Proving Temple's hypothesis for ¹Σ⁺, ³Σ⁺ and ³Π in BLiH⁷⁺ (line, R = 0.8 bohr)

Two electrons move in the continuum around fixed nuclei: B, H and Li lie on a line in that order, with spacing R, where R = 0.8. In atomic units Ĥ = h₁ + h₂ + 1/r₁₂, with h = −∇²/2 − 5/r_B − 1/r_H − 3/r_Li. Energies omit the nuclear repulsion, 3/0.8 + 5/0.8 + 15/1.6 = 19.375. The point group is C∞v, of whose rotations about the z axis only multiples of 45° are used to sort the states. In each of the sectors ¹Σ⁺ (totally symmetric), ³Σ⁺ and ³Π (transforming like x), the levels are E₀ ≤ E₁ ≤ …, with each multiplet counted once. How much repulsion must a bound on E₁ keep for Temple's inequality to bound E₀?

Bounds are rounded outwards (lower ones and ρ down, upper ones up). Gaps and widths come from the printed numbers, and the gaps are rounded up.

For a normalized ψ of K symmetrized correlated Gaussians, λ = ⟨Ĥ⟩ is an upper bound and r = (Ĥ − λ)ψ is the residual. If λ < ρ ≤ E₁, then (Ĥ − E₀)(Ĥ − ρ) ≥ 0, which gives Temple's E₀ ≥ λ − ‖r‖²/(ρ − λ). Even with half its kinetic energy, h is certified to stay above −32. So with T the electrons' kinetic energy and any s > 0, Ĥ + c ≥ (T + s)/2 for c = 64 + s/2. Dividing the product by Ĥ + c discounts the residual's short wavelengths, and gives the weighted bound E₀ ≥ λ − μ(ρ + c)/(ρ − λ) for a certified μ ≥ 2⟨r|(T + s)⁻¹|r⟩. Both norms are rounded up far enough to cover the rounding of λ.

The states of h below −1.82 are counted by the eigenvalues above 1 of its Birman–Schwinger kernel. Expanding that in 1950 Sturmians, with a bound on the rest, shows that eigenvalue number 32 is at most 0.979, so there are only 31: 11×σ + 6×π + 3×δ + φ. Gaussian orbitals |i⟩ approximate those, and 3×σ + 2×π more, marked °, allow for correlation. Bounds on their residuals prove h ≥ Σ eᵢ|i⟩⟨i| − 1.82(1 − P), where P projects on all 38. These are the main ones used below, with their radius about the centre of charge, their mean inverse distance from each kind of centre (which shows where they sit) and their e:

orbital | √⟨r²⟩ | ⟨1/r_B⟩ | ⟨1/r_H⟩ | ⟨1/r_Li⟩ | e
1σ | 0.695 | 4.98 | 1.29 | 0.63 | −15.660
2σ | 0.946 | 0.83 | 1.64 | 2.63 | −9.234
3σ | 0.914 | 1.34 | 1.76 | 1.62 | −6.695
1π | 1.05 | 1.28 | 1.10 | 0.71 | −5.994
4σ | 1.4 | 1.34 | 0.77 | 0.50 | −5.240
2π | 1.4 | 0.82 | 0.90 | 0.95 | −4.362
5σ | 1.8 | 0.65 | 0.86 | 0.84 | −4.004
3π | 2.1 | 0.66 | 0.63 | 0.48 | −3.144
6σ | 1.6 | 0.85 | 0.83 | 0.92 | −3.138
7σ | 2.1 | 0.60 | 0.70 | 0.76 | −3.124
4π | 1.9 | 0.63 | 0.62 | 0.67 | −2.751
5π | 2.7 | 0.49 | 0.51 | 0.51 | −2.430
10σ | 3.1 | 0.49 | 0.48 | 0.52 | −1.923
7π° | 1.5 | 1.92 | 1.08 | 0.79 | −0.983
14σ° | 1.5 | 3.21 | 1.29 | 1.36 | 0.238

Without repulsion a configuration has its bare energy, the sum of its e. A state with an electron outside P is only known to lie above −15.660 − 1.82 = −17.480, a ceiling on every bound from these orbitals. Bazley's projection restores part of the repulsion: by Cauchy–Schwarz, 1/r₁₂ is at least the operator that is (Q r₁₂ Q)⁻¹ on a set Q of configurations and 0 elsewhere, so that replacement lowers every level. A bound is set either by an eigenvalue of the matrix inside Q or by something left outside. Q starts from the lowest two configurations. Each later step adds the lowest one outside if that holds the bound down, and otherwise the one that gains most at that step. The first few give a certificate: with their bare energies D on a diagonal and a rounded matrix M ≥ Q r₁₂ Q, completing squares in D + M⁻¹ − x leaves as many negative ones as there are eigenvalues below x. That is done with the exact M⁻¹ and shown rounded, without terms under 0.0005, and rounding M and x can leave it a little below the table's row for the same configurations. The conclusions use each table's last row, and not these short certificates. Each table also shows how far below λ the two bounds on E₀ fall with that ρ, rounded up.

¹Σ⁺ has 14·15/2 (σ⊗σ) + 8·9/2 (π⊗π) + 3·4/2 (δ⊗δ) + 1·2/2 (φ⊗φ) = 148 configurations. With K = 128 (8.6 s), λ = −28.3648732, ‖r‖² = 3.23, s = 20, c = 74 and μ = 8.09×10⁻⁶.

added to Q | its bare energy | ρ set by | ρ | ρ − λ | Temple gap | weighted gap
nothing |  | 1σ 2σ | −24.894 | 3.4708732 | 0.931 | 0.0001145
(1σ)² | −15.660 − 15.660 = −31.320 | 1σ 2σ | −24.894 | 3.4708732 | 0.931 | 0.0001145
1σ 2σ | −15.660 − 9.234 = −24.894 | Q's matrix | −24.185 | 4.1798732 | 0.773 | 0.0000965
1σ 3σ | −15.660 − 6.695 = −22.355 | Q's matrix | −24.143 | 4.2218732 | 0.766 | 0.0000956
1σ 5σ | −15.660 − 4.004 = −19.664 | Q's matrix | −24.139 | 4.2258732 | 0.765 | 0.0000955
2σ 3σ | −9.234 − 6.695 = −15.929 | Q's matrix | −24.136 | 4.2288732 | 0.764 | 0.0000954
2σ 4σ | −9.234 − 5.240 = −14.474 | Q's matrix | −24.134 | 4.2308732 | 0.764 | 0.0000954
all 148 |  | Q's matrix | −24.113 | 4.2518732 | 0.760 | 0.0000950

Dropping the repulsion already gives ρ > λ. For the first three, with x = −24.145:

rows of M | rows of M⁻¹, to four decimals | diagonal of D + M⁻¹ − x
0.441  −0.061  −0.073 | 2.3208  0.1475  0.1985 | −4.8542
−0.061  1.423  −0.344 | 0.1475  0.7691  0.2483 | 0.0201
−0.073  −0.344  1.109 | 0.1985  0.2483  0.9918 | 2.7818

The quadratic form is about −4.854(v₁ − 0.030v₂ − 0.041v₃)² + 2.790(v₃ + 0.091v₂)² + 0.0014v₂². Outside Q nothing is below 1σ 4σ at −20.900, so E₁ ≥ −24.145, against the table's −24.143.

³Σ⁺ has 14·13/2 (σ⊗σ) + 8·7/2 (π⊗π) + 3·2/2 (δ⊗δ) = 122 configurations. With K = 256 (34 s), λ = −24.131590, ‖r‖² = 2.16, s = 20, c = 74 and μ = 6.90×10⁻⁶.

added to Q | its bare energy | ρ set by | ρ | ρ − λ | Temple gap | weighted gap
nothing |  | 1σ 3σ | −22.355 | 1.776590 | 1.22 | 0.000201
1σ 2σ | −15.660 − 9.234 = −24.894 | 1σ 3σ | −22.355 | 1.776590 | 1.22 | 0.000201
1σ 3σ | −15.660 − 6.695 = −22.355 | Q's matrix | −21.425 | 2.706590 | 0.799 | 0.000135
1σ 6σ | −15.660 − 3.138 = −18.798 | Q's matrix | −21.406 | 2.725590 | 0.793 | 0.000134
1σ 7σ | −15.660 − 3.124 = −18.784 | Q's matrix | −21.391 | 2.740590 | 0.789 | 0.000133
1σ 14σ° | −15.660 + 0.238 = −15.422 | Q's matrix | −21.379 | 2.752590 | 0.785 | 0.000132
1σ 10σ | −15.660 − 1.923 = −17.583 | Q's matrix | −21.367 | 2.764590 | 0.782 | 0.000132
all 122 |  | Q's matrix | −21.308 | 2.823590 | 0.765 | 0.000129

Dropping the repulsion already gives ρ > λ. For the first three, with x = −21.407:

rows of M | rows of M⁻¹, to four decimals | diagonal of D + M⁻¹ − x
1.439  −0.316  0.034 | 0.7393  0.2032  0.0116 | −2.7477
−0.316  1.162  −0.218 | 0.2032  0.9384  0.1200 | −0.0096
0.034  −0.218  1.647 | 0.0116  0.1200  0.6228 | 3.2318

The quadratic form is about 3.232(v₃ + 0.004v₁ + 0.037v₂)² − 2.748(v₁ − 0.074v₂)² + 0.0009v₂². Outside Q nothing is below 1σ 4σ at −20.900, so E₁ ≥ −21.407, against the table's −21.406.

³Π has 14·8 (σ⊗π) + 8·3 (π⊗δ) + 3·1 (δ⊗φ) = 139 configurations. With K = 256 (45 s), λ = −20.55890, ‖r‖² = 3.32, s = 20, c = 74 and μ = 3.91×10⁻⁵. This ψ also reaches ³Φ, which Bazley's bound puts above −17.491.

added to Q | its bare energy | ρ set by | ρ | ρ − λ | Temple gap | weighted gap
nothing |  | 1σ 2π | −20.022 | 0.53690 | 6.19 | 0.00394
1σ 1π | −15.660 − 5.994 = −21.654 | 1σ 2π | −20.022 | 0.53690 | 6.19 | 0.00394
1σ 2π | −15.660 − 4.362 = −20.022 | Q's matrix | −19.348 | 1.21090 | 2.75 | 0.00177
1σ 5π | −15.660 − 2.430 = −18.090 | Q's matrix | −19.333 | 1.22590 | 2.71 | 0.00175
1σ 7π° | −15.660 − 0.983 = −16.643 | Q's matrix | −19.313 | 1.24590 | 2.67 | 0.00172
1σ 4π | −15.660 − 2.751 = −18.411 | Q's matrix | −19.295 | 1.26390 | 2.63 | 0.00170
4σ 2π | −5.240 − 4.362 = −9.602 | Q's matrix | −19.293 | 1.26590 | 2.63 | 0.00169
all 139 |  | Q's matrix | −19.278 | 1.28090 | 2.60 | 0.00168

Dropping the repulsion already gives ρ > λ. For the first three, with x = −19.334:

rows of M | rows of M⁻¹, to four decimals | diagonal of D + M⁻¹ − x
1.037  −0.238  −0.056 | 1.0031  0.1594  0.0403 | −1.3169
−0.238  1.578  −0.316 | 0.1594  0.6746  0.0841 | −0.0134
−0.056  −0.316  2.641 | 0.0403  0.0841  0.3896 | 1.6336

The quadratic form is about 1.634(v₃ + 0.025v₁ + 0.051v₂)² − 1.318(v₁ − 0.119v₂)² + 0.0010v₂². Outside Q nothing is below 1σ 3π at −18.804, so E₁ ≥ −19.334, against the table's −19.333.

Below, E₀ is enclosed by λ and the smallest gap. Separate Ritz calculations bound E₁ from above. The width of E₀'s enclosure is given relative to the ionization energy (the ion's ground energy, from a separate trial function, less this level's upper bound: −15.656 + 28.364 = 12.708 for ¹Σ⁺, −15.656 + 24.131 = 8.475 for ³Σ⁺, −15.656 + 20.558 = 4.902 for ³Π).

sector | leading configurations of E₀ → E₁ (uncertified) | E₀ | width | E₁ | E₁ − E₀
¹Σ⁺ | (1σ)² (98%) → 1σ 2σ (98%) | [−28.3649682, −28.3648732] | 0.00075% | [−24.113, −24.087] | [4.251, 4.278]
³Σ⁺ | 1σ 2σ (99%) → 1σ 3σ (98%) | [−24.131719, −24.131590] | 0.0015% | [−21.308, −21.273] | [2.823, 2.859]
³Π | 1σ 1π (96%) → 1σ 2π (95%) | [−20.56058, −20.55890] | 0.034% | [−19.278, −19.244] | [1.280, 1.317]

The second Ritz value of ψ's Gaussians, −24.043 in ¹Σ⁺, is above E₁ and would be a false ρ. The lowest triplet is ³Σ⁺, as the same methods give ³Π ≥ −20.56058, ³Δ ≥ −18.531, ³Φ ≥ −17.491 and at least −17.480 in every other sector.